Cutting an acyclic C₁₄H₁₆ hydrocarbon into fragments: lower bounds in the Hubbard model

The molecule is C₁₄H₁₆, with the SMILES C=CC(=C)C=C(C=C)C=C(C=C)C=C. Its 14 carbons, numbered in that order, have one π orbital each, and the 13 bonds are 1–2–3–4, 5–6–7–8, 9–10–11–12, 13–14, 3–5, 6–9 and 10–13. The Hamiltonian is H = −t Σ hᵢⱼ + U Σ nᵢ↑nᵢ↓, where hᵢⱼ = Σσ (c†ᵢσ cⱼσ + h.c.) hops along a bond. Here t = 1 and U = 3, so energies are in units of t.

We bound E₀, the lowest energy of this finite lattice model with 14 π electrons, using interacting pieces of at most five atoms.

Bounds are rounded outwards (lower ones down, upper ones up), unless marked “about”. Gaps and percentages come from the printed numbers.

From above, the best determinant found, which breaks spin symmetry with |n↑ − n↓| up to 0.81, gives −7.629 and a matrix-product state of bond dimension 200 gives E₀ ≤ −9.118, with a hopping energy of −14.3. For a lower bound, put xᵢ = nᵢ − 1 and qᵢ = xᵢ²/2. Since Σxᵢ = 0, the on-site terms equal 3Σqᵢ. If H is cut into pieces, E₀ is at least the sum of their lowest eigenvalues, each taken over all electron numbers N and spins S (Anderson's bound).

Start with the stars (an atom and its neighbours). A piece that lies inside a larger one is dropped. Each term is shared equally among those of the nine pieces that contain it. Like pieces share a row.

piece | how many | N, S | energy ≥
−h₁₂ − (1/2)h₂₃ + 3q₁ + (3/2)q₂ + q₃ | 1 | 3, 1/2 | −1.3378
−(1/2)(h₂₃ + h₃₅) − h₃₄ + (3/2)q₂ + q₃ + q₅ + 3q₄ | 1 | 4, 1 | −1.5790
−(1/2)(h₃₅ + h₅₆) + q₃ + q₅ + (3/4)q₆ | 1 | 3, 1/2 | −0.9389
−(1/2)(h₅₆ + h₆₇ + h₆₉) + q₅ + q₉ + (3/4)q₆ + (3/2)q₇ | 1 | 4, 1 | −1.1777
−(1/2)h₆₇ − h₇₈ + (3/4)q₆ + (3/2)q₇ + 3q₈ | 3 | 3, 1/2 | −1.3509
−(1/2)(h₆₉ + h₉,₁₀) + (3/4)(q₆ + q₁₀) + q₉ | 1 | 3, 1/2 | −0.9672
−(1/2)(h₉,₁₀ + h₁₀,₁₁ + h₁₀,₁₃) + q₉ + (3/4)q₁₀ + (3/2)(q₁₁ + q₁₃) | 1 | 4, 1 | −1.1357

So E₀ ≥ −1.3378 − 1.5790 − 0.9389 − 1.1777 − 3×1.3509 − 0.9672 − 1.1357 = −11.1890. The pieces' ground states disagree: ⟨h₃₅⟩ is 0.80 in {2, 3, 4, 5} but 1.25 in {3, 5, 6} (the symmetry-averaged trial state has 0.82), and ⟨q₆⟩ is 0.056 in {6, 7, 8} but 0.191 in {5, 6, 7, 9} (the trial state has 0.154). Moving a little of a term to the piece where it contributes the higher energy raises the sum.

The next table tunes the shares, then adds a free-electron piece that spans the whole graph (its minimum is −Σ|one-electron levels|), and then lets overlapping pieces trade terms Sᵢ·Sⱼ, xᵢxⱼ and longer hops that cancel in the sum.

pieces | how many | atoms in each | equal | tuned | free piece | trades | gap/hopping energy | seconds
bonds | 13 | 2 | −17.678 | −17.541 | −13.304 | −13.304 | 29% | 1.4
stars | 9 | 3–4 | −11.189 | −9.968 | −9.968 | −9.916 | 5.6% | 1.9
connected triples | 15 | 3 | −12.343 | −10.944 | −10.742 | −10.686 | 11% | 3.5
connected sets of four | 19 | 4 | −12.115 | −9.963 | −9.963 | −9.751 | 4.4% | 10
bonds with all their neighbours | 8 | 5 | −11.200 | −9.712 | −9.712 | −9.521 | 2.8% | 11

For the bonds with all their neighbours, the three steps remove 71%, 0% and 9% of the equal shares' gap. Without the free piece, the tuned bonds do worse than simply dropping U, which gives about −16.85.

Here is a whole certificate on the bonds with all their neighbours, with the shares from the column “tuned” rounded. Two pieces are left with no terms. Copies are images under the symmetry (11↔13, 12↔14). A piece's slack is its mean in the symmetry-averaged trial state less its bound.

piece | copies | N, S | energy ≥ | slack
−h₁₂ − 0.7h₂₃ − 0.3h₃₄ − 0.2h₃₅ + 3q₁ + 2.9q₂ + 1.2q₃ + q₄ − 0.1q₅ | 1 | 4, 0 or 6, 0 | −1.643 | 0.030
−0.3h₂₃ − 0.7h₃₄ − 0.8h₃₅ − 0.2h₅₆ + 0.1q₂ + 1.8q₃ + 2q₄ + 2.2q₅ − 0.2q₆ | 1 | 5, 1/2 | −1.447 | 0.143
−0.2(h₅₆ + h₆₉) − 0.7h₆₇ − h₇₈ + 0.2q₅ + q₆ + 3(q₇ + q₈) − 0.1q₉ | 1 | 5, 1/2 | −1.622 | 0.069
−0.6h₅₆ − 0.3h₆₇ − 0.8h₆₉ − 0.4h₉,₁₀ + 0.7q₅ + 2.2q₆ + 2.5q₉ + 0.2q₁₀ | 1 | 5, 1/2 | −1.565 | 0.229
−0.3h₉,₁₀ − 0.8h₁₀,₁₁ − 0.2h₁₀,₁₃ − h₁₁,₁₂ + 0.3q₉ + 1.4q₁₀ + 3(q₁₁ + q₁₂) | 2 | 5, 1/2 | −1.734 | 0.078

So E₀ ≥ −1.643 − 1.447 − 1.622 − 1.565 − 2×1.734 = −9.745. The slacks of all copies add up to 0.627, which is this certificate's gap, and 37% of that lies in the piece on {5, 6, 7, 9, 10}. The best entry in the table of all the cuts gives −9.521 ≤ E₀ ≤ −9.118.